Is there a gap in a qutrit chain with the move 11 ↔ 20?

Each site of an infinite chain has the states |0⟩, |1⟩, |2⟩, and H = Σhᵢ, where hᵢ acts on 2 consecutive sites as P₁ + 2P₂, with orthogonal projectors on
P₁: 2|11⟩ − |20⟩
P₂: the span of |10⟩, |21⟩, |22⟩
Bound Δ, the infimum of the positive spectrum over all finite defects and domain walls between zero-energy states.

All bounds are rounded outwards (lower ones down, upper ones up). The percentage width comes from the printed bounds.

The moves conserve the count N(1) + 2N(2). Up to period 3, the repeating pattern on which no term acts is 0.

Upper bounds. H maps a finite defect in such patterns only to other shapes and positions of it, and any positive level among these is at least Δ. A search of thousands of defects for low levels gave these examples:
- …000 22 000… and …000 211 000… form a closed class, which stays in place. On it 5H = [[11,−2], [−2,24]]. Here the lowest level is (35 − √185)/10 ≤ 2.140.
- …000 1 000… cannot move. On it H = 2.
- …000 2 000… and …000 11 000… form a closed class, which stays in place. On it 5H = [[1,−2], [−2,14]]. Here the lowest level is (15 − √185)/10 ≤ 0.1399.

On 3 sites, h₁+h₂ splits the strings on which it acts into connected classes:
010 (and 8 more with this spectrum): 2
011 020 (and 1 more with this spectrum): [[4,−2], [−2,1]]/5, eigenvalues 0, 1
110 200: [[14,−2], [−2,1]]/5, characteristic polynomial 5x² − 15x + 2, eigenvalues (15 − √185)/10, (15 + √185)/10
111 120 201: [[8,−2,−2], [−2,1,0], [−2,0,1]]/5, eigenvalues 0, 1/5, 9/5
210 (and 2 more with this spectrum): 4
211 220: [[14,−2], [−2,11]]/5, eigenvalues 2, 3

Lower bounds. Let εₘ be the least nonzero level of m consecutive terms with open ends. Terms more than 1 apart commute, so their products are ≥ 0, and ‖h‖ ≤ 2. Squaring the block and adding its translates, as Knabe did, then gives Δ ≥ (mεₘ − 2)/(m − 1), which no length below makes positive. More flexibly, a semidefinite program makes Σᵢⱼhᵢhⱼ/(m − |i − j|) − γΣhᵢ/m + Y⊗1 − 1⊗Y ≥ 0 on the block, where Y acts on the excited states of m − 1 terms, within each class of strings that they connect. Over all translates Y cancels and only distant products are missing, so H² ≥ γH and Δ ≥ γ.
m | largest matrix | εₘ ≥ | in the class of | unknowns in Y | γ | seconds
2 | 3 | 0.1398 | 110 | 4 | fails (≈ −0.60) | 0.01
3 | 5 | 0.1398 | 0110 | 23 | fails (≈ −0.037) | 0.03
4 | 8 | 0.1223 | 11111 | 98 | 0.0596 | 0.3
5 | 13 | 0.1056 | 111111 | 375 | 0.0596 | 1
6 | 21 | 0.0952 | 1111111 | 1377 | 0.0596 | 4

What mattered at m = 6. Each version of that inequality is limited by a worst block state (uncertified), whose products at distance 0, 1, … add up to about the best γ, in units of its energy. With Y = 0 it has 23, 31, 23, 15, 7, 1% of its energy on successive terms (averaged over degenerate states), whereas Y forces equal shares.
version | % of its energy in the leading parts of h | products by distance | γ
Y = 0 | P₁: 66, P₂: 34 | 1.344, −1.442, ≈0, ≈0, ≈0, ≈0 | none
no products beyond distance 1 | P₁: 100 | 1.000, −1.190 | none
full | P₁: 100 | 1.0000, −1.0657, 0.1254, ≈0, ≈0, ≈0 | 0.0596

So 0.0596 ≤ Δ ≤ 0.1399, a width of 57% of the upper bound.